The minimal polynomial of six Majorana fermions with four couplings

The γᵢ are Hermitian, with γᵢγⱼ + γⱼγᵢ = 2δᵢⱼ, and act on 8 states, of both fermion parities. A string is a Hermitian product such as iγ₁γ₂, and squares to 1. Without writing a matrix, find the lowest eigenvalue E₀ of
  (a) H = 2iγ₁γ₅ + 2iγ₂γ₆ − γ₁γ₂γ₃γ₄ − 2γ₁γ₃γ₄γ₅
  (b) H = −iγ₁γ₅ − iγ₂γ₆ + γ₁γ₂γ₃γ₄ + γ₁γ₃γ₄γ₅
  (c) H = −iγ₁γ₅ + iγ₂γ₆ − 2γ₁γ₂γ₃γ₄ + γ₁γ₃γ₄γ₅

(a) In H², only commuting pairs leave cross terms:
  2(2iγ₁γ₅)(2iγ₂γ₆) = 8γ₁γ₂γ₅γ₆
  2(2iγ₁γ₅)(−2γ₁γ₃γ₄γ₅) = 8iγ₃γ₄
  2(2iγ₂γ₆)(−2γ₁γ₃γ₄γ₅) = 8iγ₁γ₂γ₃γ₄γ₅γ₆
Multiplying on,
  H² = 13 + 8γ₁γ₂γ₅γ₆ + 8iγ₃γ₄ + 8iγ₁γ₂γ₃γ₄γ₅γ₆
  H³ = 58iγ₁γ₅ + 58iγ₂γ₆ − 13γ₁γ₂γ₃γ₄ − 58γ₁γ₃γ₄γ₅ + 8γ₃γ₄γ₅γ₆ − 48γ₂γ₃γ₄γ₆ + 8iγ₁γ₂ − 8iγ₅γ₆
  H⁴ = 361 + 336γ₁γ₂γ₅γ₆ + 336iγ₃γ₄ + 336iγ₁γ₂γ₃γ₄γ₅γ₆

Try H⁴ = a + bH + cH² + dH³. Four of the coefficients require
  γ₁γ₂γ₅γ₆: 8c = 336
  γ₃γ₄γ₅γ₆: 8d = 0
  constant: a + 13c = 361
  iγ₁γ₅: 2b + 58d = 0
The only solution is a = −185, b = 0, c = 42, d = 0, and it fits every string. No lower degree works, so the eigenvalues are exactly the roots of x⁴ − 42x² + 185 = (x² − 37)(x² − 5). The factor x² − 37 first vanishes at −√37 ≈ −6.08 and x² − 5 first vanishes at −√5 ≈ −2.24. The lowest root is −√37 ≈ −6.0828.

Dividing out that root leaves q(x) = x³ − √37 x² − 5x + 5√37, with q(E₀) = −64√37, and the projector on the lowest level is
  q(H)/q(E₀) = (1/8)[1 − (6i√37/37)γ₁γ₅ − (6i√37/37)γ₂γ₆ + (√37/37)γ₁γ₂γ₃γ₄ + (6√37/37)γ₁γ₃γ₄γ₅ + γ₁γ₂γ₅γ₆ + iγ₃γ₄ + iγ₁γ₂γ₃γ₄γ₅γ₆ − (√37/37)γ₃γ₄γ₅γ₆ + (6√37/37)γ₂γ₃γ₄γ₆ − (i√37/37)γ₁γ₂ + (i√37/37)γ₅γ₆].
Its trace is 8·(1/8) = 1, the number of ground states, and each coefficient in the bracket is that string's mean over them. As a check, ⟨H⟩ = 2·(−6√37/37) + 2·(−6√37/37) − √37/37 − 2·(6√37/37) = −√37.

(b) The cross terms are
  2(−iγ₁γ₅)(−iγ₂γ₆) = 2γ₁γ₂γ₅γ₆
  2(−iγ₁γ₅)(γ₁γ₃γ₄γ₅) = 2iγ₃γ₄
  2(−iγ₂γ₆)(γ₁γ₃γ₄γ₅) = 2iγ₁γ₂γ₃γ₄γ₅γ₆
Multiplying on,
  H² = 4 + 2γ₁γ₂γ₅γ₆ + 2iγ₃γ₄ + 2iγ₁γ₂γ₃γ₄γ₅γ₆
  H³ = −8iγ₁γ₅ − 8iγ₂γ₆ + 4γ₁γ₂γ₃γ₄ + 8γ₁γ₃γ₄γ₅ − 2γ₃γ₄γ₅γ₆ + 6γ₂γ₃γ₄γ₆ − 2iγ₁γ₂ + 2iγ₅γ₆
  H⁴ = 28 + 24γ₁γ₂γ₅γ₆ + 24iγ₃γ₄ + 24iγ₁γ₂γ₃γ₄γ₅γ₆

Try H⁴ = a + bH + cH² + dH³. Four of the coefficients require
  γ₁γ₂γ₅γ₆: 2c = 24
  γ₃γ₄γ₅γ₆: −2d = 0
  constant: a + 4c = 28
  iγ₁γ₅: −b − 8d = 0
The only solution is a = −20, b = 0, c = 12, d = 0, which fits every string and gives x⁴ − 12x² + 20 = (x² − 10)(x² − 2). The factor x² − 10 first vanishes at −√10 ≈ −3.16 and x² − 2 first vanishes at −√2 ≈ −1.41. The lowest root is −√10 ≈ −3.1623.

Now q(x) = x³ − √10 x² − 2x + 2√10, with q(E₀) = −16√10, and
  q(H)/q(E₀) = (1/8)[1 + (3i√10/10)γ₁γ₅ + (3i√10/10)γ₂γ₆ − (√10/10)γ₁γ₂γ₃γ₄ − (3√10/10)γ₁γ₃γ₄γ₅ + γ₁γ₂γ₅γ₆ + iγ₃γ₄ + iγ₁γ₂γ₃γ₄γ₅γ₆ + (√10/10)γ₃γ₄γ₅γ₆ − (3√10/10)γ₂γ₃γ₄γ₆ + (i√10/10)γ₁γ₂ − (i√10/10)γ₅γ₆].
Its trace is 8·(1/8) = 1. As a check, ⟨H⟩ = −3√10/10 − 3√10/10 − √10/10 − 3√10/10 = −√10.

(c) The cross terms are
  2(−iγ₁γ₅)(iγ₂γ₆) = −2γ₁γ₂γ₅γ₆
  2(−iγ₁γ₅)(γ₁γ₃γ₄γ₅) = 2iγ₃γ₄
  2(iγ₂γ₆)(γ₁γ₃γ₄γ₅) = −2iγ₁γ₂γ₃γ₄γ₅γ₆
Multiplying on,
  H² = 7 − 2γ₁γ₂γ₅γ₆ + 2iγ₃γ₄ − 2iγ₁γ₂γ₃γ₄γ₅γ₆
  H³ = −11iγ₁γ₅ + 11iγ₂γ₆ − 14γ₁γ₂γ₃γ₄ + 11γ₁γ₃γ₄γ₅ − 4γ₃γ₄γ₅γ₆ − 6γ₂γ₃γ₄γ₆ + 4iγ₁γ₂ + 4iγ₅γ₆
  H⁴ = 61 − 36γ₁γ₂γ₅γ₆ + 36iγ₃γ₄ − 36iγ₁γ₂γ₃γ₄γ₅γ₆

Try H⁴ = a + bH + cH² + dH³. Four of the coefficients require
  γ₁γ₂γ₅γ₆: −2c = −36
  γ₃γ₄γ₅γ₆: −4d = 0
  constant: a + 7c = 61
  iγ₁γ₅: −b − 11d = 0
The only solution is a = −65, b = 0, c = 18, d = 0, which fits every string and gives x⁴ − 18x² + 65 = (x² − 13)(x² − 5). The factor x² − 13 first vanishes at −√13 ≈ −3.61 and x² − 5 first vanishes at −√5 ≈ −2.24. The lowest root is −√13 ≈ −3.6056.

Now q(x) = x³ − √13 x² − 5x + 5√13, with q(E₀) = −16√13, and
  q(H)/q(E₀) = (1/8)[1 + (3i√13/13)γ₁γ₅ − (3i√13/13)γ₂γ₆ + (2√13/13)γ₁γ₂γ₃γ₄ − (3√13/13)γ₁γ₃γ₄γ₅ − γ₁γ₂γ₅γ₆ + iγ₃γ₄ − iγ₁γ₂γ₃γ₄γ₅γ₆ + (2√13/13)γ₃γ₄γ₅γ₆ + (3√13/13)γ₂γ₃γ₄γ₆ − (2i√13/13)γ₁γ₂ − (2i√13/13)γ₅γ₆].
Its trace is 8·(1/8) = 1. As a check, ⟨H⟩ = −3√13/13 − 3√13/13 − 2·(2√13/13) − 3√13/13 = −√13.